Lowest energy at 8 flux quanta per cell in a rectangular lattice with plane group pg

A spinless charge in the infinite plane has H = (−i∇ − A)² + V, with

V = 0.1 C₁ − 0.3 C₂ + 0.1 C₃
C₁ = cos x
C₂ = sin x cos y
C₃ = cos x sin 2y

The coordinates are the phases bᵢ·r of the cell's reciprocal basis, so ∇² = ∂x² + 0.75∂y², with energies in units of ħ²b₁²/2m. Reciprocal vectors G = (h, j) have integer entries, and |G|² = h² + 0.75j². Lengths are in units of 1/b₁. The field B = curl A is uniform, and B times the cell's area is 2π × 8. Bound the bottom E₀ of the spectrum.

Bounds are rounded outwards (lower ones down, upper ones up) unless marked ≈, and the factors exp(−X/2) and √(1 − exp(−X)) below are rounded up. Percentages come from the printed numbers.

The cell's area is 4π²/√0.75, so B ≈ 1.10265779, and without V the Landau levels are (2n + 1)B. Term by term V ≥ −(0.1×1 + 0.3×1 + 0.1×1) = −0.5, and subdividing the cell proves V ≥ v = −0.327. Hence E₀ ≥ B + v ≥ 0.775. By the diamagnetic inequality, E₀ is also at least its value with no field, which plane waves put above −0.019. To mix the two, let K = (−i∇ − A)² ≥ B and write H = 0.9K + (0.1K + V). The bracket is at least the bottom of −0.1∇² + V, which plane waves put above −0.127. So E₀ ≥ 0.9B − 0.127 ≥ 0.865, better than either.

Let P project on the lowest Landau level. It turns a wave exp(iG·r) into exp(−X/2) times a unitary, with X = |G|²/2B. These are the waves of V and V²:

wave | G² | sum of coefficients' sizes ≤ | X | exp(−X/2) ≤
C₁ | 1 | 1 | 0.4534 | 0.798
C₂ | 1.75 | 1 | 0.7935 | 0.673
C₃ | 4 | 1 | 1.814 | 0.404
C₄ = cos 2y | 3 | 1 | 1.36 | 0.507
C₅ = sin 2y | 3 | 1 | 1.36 | 0.507
C₆ = cos 2x | 4 | 1 | 1.814 | 0.404
C₇ = sin 2x sin y | 4.75 | 1 | 2.154 | 0.341
C₈ = sin 2x cos y | 4.75 | 1 | 2.154 | 0.341
C₉ = cos 2x cos 2y | 7 | 1 | 3.17 | 0.205
C₁₀ = cos 2x sin 2y | 7 | 1 | 3.17 | 0.205
C₁₁ = sin 2x sin 3y | 10.75 | 1 | 4.87 | 0.088
C₁₂ = cos 4y | 12 | 1 | 5.44 | 0.066
C₁₃ = cos 2x cos 4y | 16 | 1 | 7.26 | 0.027

So ‖PVP‖ ≤ 0.1×0.798 + 0.3×0.673 + 0.1×0.404 = 0.3221. Each wave leaks out of the level with amplitude √(1 − exp(−X)), so the squared coupling to higher levels is at most (0.1×0.604 + 0.3×0.741 + 0.1×0.915)² ≤ 0.1401. It's also at most ‖PV²P‖, and
V² = 0.03 + 0.0225 C₄ + 0.01 C₅ − 0.015 C₆ − 0.015 C₇ − 0.03 C₈ − 0.0225 C₉ + 0.01 C₁₀ − 0.015 C₁₁ − 0.0025 C₁₂ − 0.0025 C₁₃
makes that at most 0.03 + 0.0225×0.507 + 0.01×0.507 + 0.015×0.404 + 0.015×0.341 + 0.03×0.341 + 0.0225×0.205 + 0.01×0.205 + 0.015×0.088 + 0.0025×0.066 + 0.0025×0.027 ≤ 0.0761. The two blocks of H are at least B − 0.3221 ≥ 0.7805 and 3B + v ≥ 2.9809. The 2×2 matrix with that diagonal and squared coupling 0.0761 gives E₀ ≥ 0.746, which is no improvement. From above, the level's Gaussian state damps each wave by exp(−X). Centred at (2/3, 0)π, where C₁ ≈ −0.500, C₂ ≈ 0.866 and C₃ ≈ 0, it gives E₀ ≤ 0.954.

The unitaries for (1, 0) and (0, 1) commute up to exp(±2πi × 1/8), so they reduce to 8×8 clock and shift matrices, times phases exp(iθ₁) and exp(iθ₂). Now let P keep N levels. At each θ, Ritz's method gives an upper bound. Any E < (2N + 1)B + v is a lower one if no eigenvalue falls below it on subtracting [PV²P − (PVP)²]/[(2N + 1)B + v − E] (Schur). The best state's energy is stationary in θ, so a grid of half-spacing δ misses it by at most ½Σ|V(G)|(|h| + |j|)²δ² ≈ 1.10δ², an allowance that the lower bounds include.

N | (2N + 1)B + v | E₀ ≥ | E₀ ≤ | width/(B − E₀) | allowance for θ | time
1 | 2.98 | 0.9303 | 0.9368 | 3.8% | 5.8×10⁻⁵ | 0.5 s
2 | 5.19 | 0.9322 | 0.9338 | 0.94% | 6.5×10⁻⁶ | 0.8 s
4 | 9.60 | 0.932486 | 0.932553 | 0.039% | 6.5×10⁻⁶ | 1.3 s
8 | 18.42 | 0.9324923 | 0.9324990 | 0.0039% | 6.5×10⁻⁶ | 4.6 s

So 0.9324923 ≤ E₀ ≤ 0.9324990, and the lattice lowers the energy by between 0.1701587 and 0.1701655. The lowest level's upper bound alone finds 97% of the proved 0.1701587. At other fields:

flux quanta | B | E₀ | B − E₀
0 | 0 | [−0.019, −0.018] | [0.018, 0.019]
4 | 0.5513 | [0.428, 0.429] | [0.122, 0.124]
8 | 1.10265779 | [0.9324923, 0.9324990] | [0.1701587, 0.1701655]
16 | 2.2053 | [1.978, 1.980] | [0.225, 0.228]